Second-order bounds on the C4–C5 π bond order in 3-fluoropyrrole

3-Fluoropyrrole, C₄H₄FN, is the planar ring NH–CH–C(F)–CH–CH, numbered 1 to 5 in that order, with F6 on C3. The ring atoms lie on a circle in the yz plane, with z pointing from its centre to N1 and numbers increasing from +z towards +y, and outside bonds are radial. It has N1–C2 = 1.37, C2–C3 = 1.38, C3–C4 = 1.42, C4–C5 = 1.39, C5–N1 = 1.37, C3–F6 = 1.33, N–H = 1.01 and C–H = 1.09 Å. Ĥ is the Coulomb Hamiltonian of 8 π electrons (36 more are frozen) in 6 orbitals: π₁² π₂² π₃² π₄² of Hartree–Fock (RHF) in cc-pVDZ, and the 2 virtual π combinations closest to the STO-3G space. Its rounded integrals define a finite-basis problem, not the continuum one. Energies are in Eh, with totals counted from E(RHF) = −307.674 Eh. The Fock levels are π₁ −0.682 (83% on F6), π₂ −0.572 (49% on N1), π₃ −0.349 (40% on C4), π₄ −0.302 (40% on C2), π₅ 0.278 (34% on C5) and π₆ 0.359 (38% on C3). Percentages are uncertified weights of orbitals on atoms and, below, of vectors in excitations i → a of the RHF determinant (only the largest are listed).

ψ is the lowest of 105 ¹A′ states (in Cs), and A is the C4–C5 π bond order, ½(u†v + v†u) summed over spin, for their atomic p_x orbitals u and v. Operators are projected on these states. Atomic orbitals are the valence STO-3G functions, projected on the active orbitals and Löwdin-orthogonalized. Enclose ⟨A⟩ in ψ with a width quadratic in the error of the trial states φ: the normalized Møller–Plesset wavefunctions through a given order. A sharp floor under the second level may be used. Bounds are rounded outwards. Widths are taken from the printed bounds; other table entries, intermediate steps and diagnostics use unrounded values.

As exceptions, shares of the width and ratios quoted in the text come from the printed numbers. The bound s on the sine of φ's angle to ψ is rounded up.

The one-electron matrix of A has the rounded eigenvalues −0.5, 0 (×4), 0.5. Filling the unrounded ones from either end with 4 pairs gives A₋ = −1 ≤ A ≤ A₊ = 1. The second ¹A′ level (44% π₃ → π₅), rounded down, is β = 0.266. A verified Cholesky factorization of Ĥ − β plus a rank-one term proves that only ψ lies below it (this step needs the whole matrix, and is not timed below). Let E and a be the means in φ, r = (Ĥ − E)φ, σ = ‖r‖ and f = (A − a)φ. By Temple and Eckart, the sine of φ's angle to ψ is at most s = σ/√(σ² + (β − E)²).

For x ⊥ φ, subtracting [Ĥ, |x⟩⟨φ| − |φ⟩⟨x|] from A leaves ⟨A⟩ unchanged since ψ is an eigenstate (the hypervirial theorem). In φ, the mean becomes a′ = a − 2⟨r, x⟩ and the spread ρ = ‖f − Kx‖, where K is Ĥ − E projected off φ. Splitting ψ along and across φ then puts ⟨A⟩ between a′ ∓ 2sρ + s²(A∓ − a′ ∓ 2σ‖x‖), and solving Kx ≈ f removes the term linear in s.

Order 3 has E = −0.0467 and σ = 0.01750, so s = 0.01750/√(0.01750² + 0.3127²) ≈ 0.0559. It has a = 0.73255, ‖f‖ = 0.3973 and ⟨r, f⟩ = 0.00179. On f, K has mean 0.62494 and root mean square 0.68419, so the best multiple is x = (0.62494/0.68419²) f = 1.34 f, with ρ = 0.3973×√(1 − (0.62494/0.68419)²) ≈ 0.162. With x minimizing ρ among m vectors f, Kf, …:
m | ms | ρ | ‖x‖ | a′ | 2sρ | lower | upper
0 | – | 0.397 | 0 | 0.73255 | 0.0444 | 0.682 | 0.778
1 | 0.8 | 0.162 | 0.530 | 0.72776 | 0.0181 | 0.704 | 0.747
2 | 3 | 0.0796 | 0.748 | 0.72736 | 0.00890 | 0.712 | 0.738
4 | 5 | 0.0148 | 0.870 | 0.72841 | 0.00165 | 0.7212 | 0.7311
8 | 8 | 0.00105 | 0.878 | 0.72847 | 0.000117 | 0.7228 | 0.7296
16 | 11 | 5.08×10⁻⁶ | 0.878 | 0.72846 | 5.67×10⁻⁷ | 0.7229 | 0.7295

At m = 8 the bounds are 0.72847 − 0.000117 − 0.00312×(1.728 + 0.031) and 0.72847 + 0.000117 + 0.00312×(0.272 + 0.031). The two terms in ρ are then 3.4% of the width, against 92% at m = 0. The last x is 46% π₃ → π₅, 29% π₄ → π₆ and 4.9% π₄² → π₅², and its largest contributions to a′ − a are −0.0023 (π₄² → π₅²), 0.0011 (π₃ → π₅) and −0.0011 (π₃² → π₆²).

Diagonalization gives 0.728008, from which these errors are counted. Each row uses the first m within 15% of its best width (before clipping to A's range), and the last column divides its width by 0.0370, the distance from RHF's 0.7650 to the uncertified true 0.7280 (A₋ or A₊ marks a bound no better than that):
φ | dimension | σ | s | error of a | of the last a′ | width at m = 0 | m used | lower | upper | relative width
RHF | 1 | 0.200 | 0.602 | 0.037 | 0.042 | 1.3 | 4 | −0.1 | A₊ | 30
order 1 | 45 | 0.0795 | 0.253 | 0.023 | 0.0081 | 0.49 | 4 | 0.60 | 0.78 | 4.9
order 2 | 105 | 0.0365 | 0.117 | 0.010 | 0.0019 | 0.22 | 8 | 0.705 | 0.735 | 0.81
order 3 | 105 | 0.0175 | 0.0559 | 0.0045 | 0.00045 | 0.096 | 8 | 0.7228 | 0.7296 | 0.18
order 4 | 105 | 0.00846 | 0.0271 | 0.0020 | 0.00011 | 0.047 | 8 | 0.7267 | 0.7284 | 0.046
order 6 | 105 | 0.00194 | 0.00621 | 0.00036 | 5.2×10⁻⁶ | 0.011 | 16 | 0.727946 | 0.728024 | 0.0021

From order 1 to order 6, s falls 41-fold, the plain width 45-fold and the corrected one 2300-fold. The RHF value, 0.7649523, is first excluded by order 2, and order 6 proves that correlation in this space lowers ⟨A⟩ by 0.036928 to 0.037007. Of the uncertified shift, −0.0370, changes of occupation (chiefly π₂ −0.014, π₃ −0.036, π₄ −0.062, π₅ +0.067 and π₆ +0.048) supply −0.0374. The other 0.0004 is off-diagonal, A_pq times the density matrix, with its largest terms from π₂–π₃ (2×0.152×(−0.00949) ≈ −0.0029), π₃–π₅ (2×0.161×0.00747 ≈ 0.0024) and π₄–π₆ (2×0.116×0.00435 ≈ 0.0010).